Spin-polarized electrons in the n = 1 Landau level at ν = 1/5 with Rytova–Keldysh repulsion: bounds in the thermodynamic limit

Spin-polarized electrons are restricted to the n = 1 Landau level of the infinite plane, at filling ν = 1/5. In units of the magnetic length ℓ and e²/ℓ, the potential's Fourier transform is 2πf(q)/q with f = 1/(1 + q), the level's form factor is F(q) exp(−q²/4) with F = 1 − (1/2) q², and a uniform background cancels the q = 0 term. Bound e, the least energy per particle of a translation-invariant state.

Bounds are rounded outwards (lower ones down, upper ones up). Gaps come from the printed numbers.

A full level has the exchange energy −X, with X = ½∫ f F² exp(−q²/2) dq ≈ 0.28466 (rounded up), and uniform Hartree–Fock has e₀ = −νX ≈ −0.0569. Fourier components b_G of the local filling add Σ b_G² U(G)/(2ν), where U is the direct minus the exchange potential. These periodic states (the crystals are triangular), averaged over translations, bound e from above. Each shows its first shells with |b_G| > 0.002, with U at the unrounded G, and r collects the other shells and the rounding.
Stripes of wave number 1.1, G ≈ 1.10, 2.20, 3.30: e₀ + (5/2)·[2·0.187²·(−0.417) + 2·0.151²·(−0.367) + 2·0.101²·(−0.309) + r] ≤ −0.193, with r ≈ −0.0023.
Electron crystal, G ≈ 1.20, 2.09, 2.41: e₀ + (5/2)·[6·0.139²·(−0.429) + 6·0.067²·(−0.372) + 6·0.047²·(−0.358) + r] ≤ −0.2213, with r ≈ −0.0013.
Two-electron bubbles, G ≈ 0.85, 1.48, 1.70: e₀ + (5/2)·[6·0.137²·(−0.306) + 6·0.053²·(−0.421) + 6·0.027²·(−0.400) + r] ≤ −0.186, with r ≈ −0.0084.
Three-electron bubbles, G ≈ 0.70, 1.20, 1.39: e₀ + (5/2)·[6·0.136²·(−0.125) + 6·0.050²·(−0.429) + 6·0.023²·(−0.427) + r] ≤ −0.135, with r ≈ −0.0098.

The pair projector on relative angular momentum m has the Fourier transform 4π L_m(q²) exp(−q²/2), with Laguerre's L_m. A positive-definite interaction costs at least its Hartree energy less its self-energy, which for that projector is ν − (−1)^m per particle. Pairs with even m don't occur, so their energies can be changed freely, and the others can be lowered. So add any pair energies w_m with w_m ≤ 0 for odd m and P(q) = f F² + 2q Σ w_m L_m(q²) ≥ 0 for q ≥ 0. Then e ≥ −X − (4/5) Σ_even w_m + (6/5) Σ_odd w_m.
With w₀, …, w₄ = −0.056, −0.019, −0.036, −0.01, 0, Σ w_m L_m(x) = −0.121 + 0.121 x − 0.066 x²/2! + 0.01 x³/3!, at x = q². An exact root count shows P ≥ 0, with local minima of 0.0031 at q ≈ 1.33 and 0.015 at q ≈ 2.75. So e ≥ −0.28466 + (−4/5)·(−0.092) + (6/5)·(−0.029) ≥ −0.2459.
With w₀, …, w₆ = −0.095, −0.042, −0.053, −0.021, −0.007, −0.002, 0, Σ w_m L_m(x) = −0.22 + 0.249 x − 0.178 x²/2! + 0.069 x³/3! − 0.017 x⁴/4! + 0.002 x⁵/5!, at x = q². An exact root count shows P ≥ 0, with local minima of 0.00014 at q ≈ 1.24 and 0.0068 at q ≈ 2.35. So e ≥ −0.28466 + (−4/5)·(−0.155) + (6/5)·(−0.065) ≥ −0.2387.

The table gives the best such bound, with w_m to six places, as more m are used, so its rows are separate certificates that can beat the more coarsely rounded working above. It also describes the dual optimum (uncertified): the rings where P = 0, which carry all its structure factor, and its pairs per particle in each channel, which would be 2/5 without correlations.
m ≤ | e ≥ | gap | first rings, q | pairs, m = 1, 3, … | time
0 | −0.2847 | 39% | – | – | 60 ms
2 | −0.2847 | 39% | – | – | 0.1 s
4 | −0.2448 | 14% | 1.32, 2.75 | 0, 0 | 0.4 s
6 | −0.2376 | 9.9% | 1.24, 2.38, 3.71 | 0, 0, 0 | 0.2 s
8 | −0.2365 | 9.2% | 1.22, 2.27, 3.38 | 0, 0, 0, 6×10⁻⁵ | 0.4 s
12 | −0.2364 | 9.2% | 1.22, 2.26, 3.37 | 0, 0, 0, 0.05 | 0.6 s
20 | −0.2361 | 9.0% | 1.21, 2.17, 2.67 | 0, 0, 0, 0.42 | 1 s
32 | −0.2360 | 8.9% | 1.20, 2.05, 2.41 | 0, 0, 0, 0.48 | 1 s
So −0.2360 ≤ e ≤ −0.2213, with the lower bound from the row m ≤ 32, whose own certificate isn't printed. Gaps are shares of e₀ − (−0.2213) = 0.1644, and include the trial state's error.

Other fillings, with m ≤ 20:
ν | e ≥ | e ≤ | best state tried
1/6 | −0.2258 | −0.2145 | electron crystal
1/4 | −0.2464 | −0.2266 | electron crystal
1/3 | −0.2545 | −0.2300 | electron crystal
2/5 | −0.2590 | −0.2352 | two-electron bubbles
1/2 | −0.2651 | −0.2421 | two-electron bubbles